Six strictly correlated electrons in a row of four model atoms

On a continuous line, the density ρ is a sum of normalized peaks, with weights 2 for exp(−|x|), 1.1 for exp(−2|x − 5|), 1 for exp(−1.5|x − 8|) and 1.9 for exp(−2|x − 13|). Pairs at distance d repel with w = 1/d. V is the least mean repulsion of any plan, a joint distribution of the six positions with density ρ.

Bounds on the repulsion are rounded outwards (lower ones down, upper ones up). Gaps come from the printed numbers.

Let N(x) be the mean number to the left of x. For falling, convex w, Seidl's plan is optimal (Colombo, De Pascale and Di Marino): draw t uniformly from (0, 1), and put the electrons where N(x) = t, t + 1, t + 2, t + 3, t + 4 and t + 5. It keeps the count in every interval as steady as whole numbers allow. Here the electrons' territories meet at x = 0.00, 3.53, 5.78, 9.07 and 12.97.

To bound its energy, cut t into K equal slices. Since w is convex, a pair's mean repulsion in a slice is at least w at its mean distance (Jensen), and at most the chord of w there, drawn across all distances that the positions' ranges allow (w at the least, if they are unbounded). For K = 5, with the chords from unrounded positions:
t | ranges of the positions | mean positions | repulsion ≥ | ≤
0 to 0.2 | −∞ to −1.61, 0.00 to 0.22, 3.53 to 4.51, 5.78 to 7.00, 9.07 to 11.88, 12.97 to 13.09 | −2.61, 0.11, 4.15, 6.35, 10.55, 13.03 | 2.86 | 3.64
0.2 to 0.4 | −1.61 to −0.92, 0.22 to 0.51, 4.51 to 4.85, 7.00 to 7.67, 11.88 to 12.42, 13.09 to 13.23 | −1.223, 0.360, 4.697, 7.382, 12.201, 13.155 | 3.64 | 3.88
0.4 to 0.6 | −0.92 to −0.51, 0.51 to 0.92, 4.85 to 5.05, 7.67 to 8.00, 12.42 to 12.68, 13.23 to 13.43 | −0.700, 0.700, 4.951, 7.848, 12.563, 13.324 | 3.99 | 4.20
0.6 to 0.8 | −0.51 to −0.22, 0.92 to 1.61, 5.05 to 5.30, 8.00 to 8.34, 12.68 to 12.85, 13.43 to 13.78 | −0.360, 1.222, 5.163, 8.158, 12.768, 13.586 | 3.85 | 4.05
0.8 to 1 | −0.22 to 0.00, 1.61 to 3.53, 5.30 to 5.78, 8.34 to 9.07, 12.85 to 12.97, 13.78 to ∞ | −0.107, 2.390, 5.505, 8.642, 12.913, 14.279 | 3.21 | 3.95

Averaging over the slices, with the last upper bound standing for V in gap/V:
K | V ≥ | V ≤ | gap/V | time
1 | 3.30 | no bound | – | 0.02 s
2 | 3.34 | 6.11 | 78% | 0.03 s
5 | 3.510 | 3.944 | 12% | 0.06 s
20 | 3.557 | 3.593 | 1.0% | 0.2 s
100 | 3.56115 | 3.56372 | 0.072% | 1 s
500 | 3.561415 | 3.561676 | 0.0073% | 5 s

The dual certificate is the Kantorovich potential u, whose slope at x is the leftward force from the other electrons when one is at x. With u(−∞) = 0, uncertified and from unrounded positions:
x | ρ | N(x) | the others | u′ | u
−4.5 | 0.011 | 0.011 | 0.0, 3.6, 5.8, 9.2, 13.0 | 0.08 | 0.57
−3 | 0.050 | 0.050 | 0.1, 4.0, 6.0, 9.5, 13.0 | 0.15 | 0.74
−1.5 | 0.22 | 0.223 | 0.3, 4.6, 7.1, 12.0, 13.1 | 0.38 | 1.10
0 | 1.0 | 1.000 | −10.5, 3.5, 5.8, 9.1, 13.0 | 0.12 | 1.79
1.5 | 0.22 | 1.777 | −0.3, 5.3, 8.3, 12.8, 13.7 | −0.22 | 1.32
3 | 0.070 | 1.961 | 0.0, 5.6, 8.9, 13.0, 14.6 | 0.08 | 1.25
4.5 | 0.42 | 2.194 | −1.6, 0.2, 7.0, 11.9, 13.1 | 0.12 | 1.48
6 | 0.19 | 3.048 | −3.0, 0.0, 3.9, 9.5, 13.0 | −0.17 | 1.49
7.5 | 0.36 | 3.332 | −1.1, 0.4, 4.8, 12.3, 13.2 | −0.09 | 1.27
9 | 0.17 | 3.988 | 0.0, 3.4, 5.7, 13.0, 15.2 | −0.05 | 1.17
10.5 | 0.030 | 4.095 | −2.4, 0.1, 4.2, 6.3, 13.0 | 0.06 | 1.14
12 | 0.26 | 4.227 | −1.5, 0.3, 4.6, 7.1, 13.1 | 0.75 | 1.57
13.5 | 0.70 | 5.650 | −0.4, 1.1, 5.1, 8.1, 12.7 | −1.74 | 2.07
15 | 0.035 | 5.983 | 0.0, 3.3, 5.7, 9.0, 13.0 | −0.29 | 0.92

Moving the peaks, with their shapes fixed (K = 200):
centres | V ≥ | V ≤
0, 2.5, 4, 6.5 | 5.7434 | 5.7447
0, 3.75, 6, 9.75 | 4.27746 | 4.27847
0, 7.5, 12, 19.5 | 2.86706 | 2.86800
0, 10, 16, 26 | 2.5287 | 2.5299